Building the Kantorovich potential of three electrons on 6 sites of a diamond lattice

A finite lattice model has three electrons, at most one per site. With coordinates in units of 1/√3, the sites are A (2,2,0), B (1,1,1), C (3,3,1), D (2,0,2), E (0,2,2), F (1,3,3). The Coulomb pair energy 60/r is rounded to w = 60, 37, 31 at squared distances r² = 1, 8/3, 11/3. The mean occupations are ρ = A 0.5, B 0.9, C 0.4, D 0.4, E 0.5, F 0.3. A plan is a mixture of configurations (lists of occupied sites) with these means, and V is the least mean repulsion of any plan. No quantum state with these occupations has less.

The pair energies are
   B  C  D  E  F
A 60 60 37 37 31
B    37 60 60 37
C       31 31 37
D          37 31
E             60

Given any potential u on the sites, call a configuration's repulsion minus its sum of u its net energy. If c is the lowest of the 20 net energies, averaging gives V ≥ c + Σ u_i ρ_i. Start from the potential of ρ less the one unit of charge nearest the site (its own first), rounded: u = A 91, B 104, C 69, D 77, E 88, F 69. The lowest is ADE, with c = 111 − 91 − 77 − 88 = −145, so V ≥ −145 + 262.2 = 117.2.

If every lowest configuration has at most k electrons in a set S, but ρ(S) > k, raising u on S by δ gains δ(ρ(S) − k), until a fuller configuration ties. Each step scans many sets for an S with a large gain. It lists the configurations that are lowest, then one that ties with them soonest and its present net energy. A site written twice counts double, and is raised by 2δ.
1. S = B has ρ = 0.9 but gets none from ADE. ABF has 1 there, at 128 − 91 − 104 − 69 = −136, so δ = 9. Now u = (91, 113, 69, 77, 88, 69), c = −145, V ≥ 125.3.
2. S = BD has ρ = 1.3 but gets 1 from ABF, ADE. BCD has 2 there, at 128 − 113 − 69 − 77 = −131, so δ = 14. Now u = (91, 127, 69, 91, 88, 69), c = −159, V ≥ 129.5.
3. S = BE has ρ = 1.4 but gets 1 from ABF, ADE, BCD, BDF. BCE has 2 there, at 128 − 127 − 69 − 88 = −156, so δ = 3. Now u = (91, 130, 69, 91, 91, 69), c = −162, V ≥ 130.7.
4. S = ABBDE has ρ = 3.2 but gets 3 from ABF, ADE, BCD, BCE, BDF. ABD has 4 there, at 157 − 91 − 130 − 91 = −155, so δ = 7. Now u = (98, 144, 69, 98, 98, 69), c = −183, V ≥ 132.1.

The lowest configurations can now be mixed into ρ, and such a plan attains the bound:
probability | configuration | repulsion | sum of u
0.3 | ABF | 60 + 31 + 37 = 128 | 311
0.2 | BCD | 37 + 60 + 31 = 128 | 311
0.2 | BCE | 37 + 60 + 31 = 128 | 311
0.1 | ABE | 60 + 37 + 60 = 157 | 340
0.1 | ADE | 37 + 37 + 37 = 111 | 294
0.1 | BDE | 60 + 60 + 37 = 157 | 340
Hence V = 0.3·128 + 0.2·128 + 0.2·128 + 0.1·157 + 0.1·111 + 0.1·157 = 132.1, which is 35.83 below the mean field, Σ_{i<j} w_ij ρ_i ρ_j = 167.93. Relative to that 35.83, the gap was 42% initially, 19% after step 1, 7.3% after step 2 and 3.9% after step 3.

An error in the potential leaves the bound valid, at this price:
change | a lowest configuration | change in c | change in Σ u_i ρ_i | loss
u_B + 5 | ABD | −5 | 4.5 | 0.5
u_B − 5 | ADE | 0 | −4.5 | 4.5
u_A + 5 | ABD | −5 | 2.5 | 2.5
u_A − 5 | BCD | 0 | −2.5 | 2.5
u_E + 5 | ABE | −5 | 2.5 | 2.5
u_E − 5 | ABD | 0 | −2.5 | 2.5
u_C + 5 | BCD | −5 | 2 | 3
u_C − 5 | ABD | 0 | −2 | 2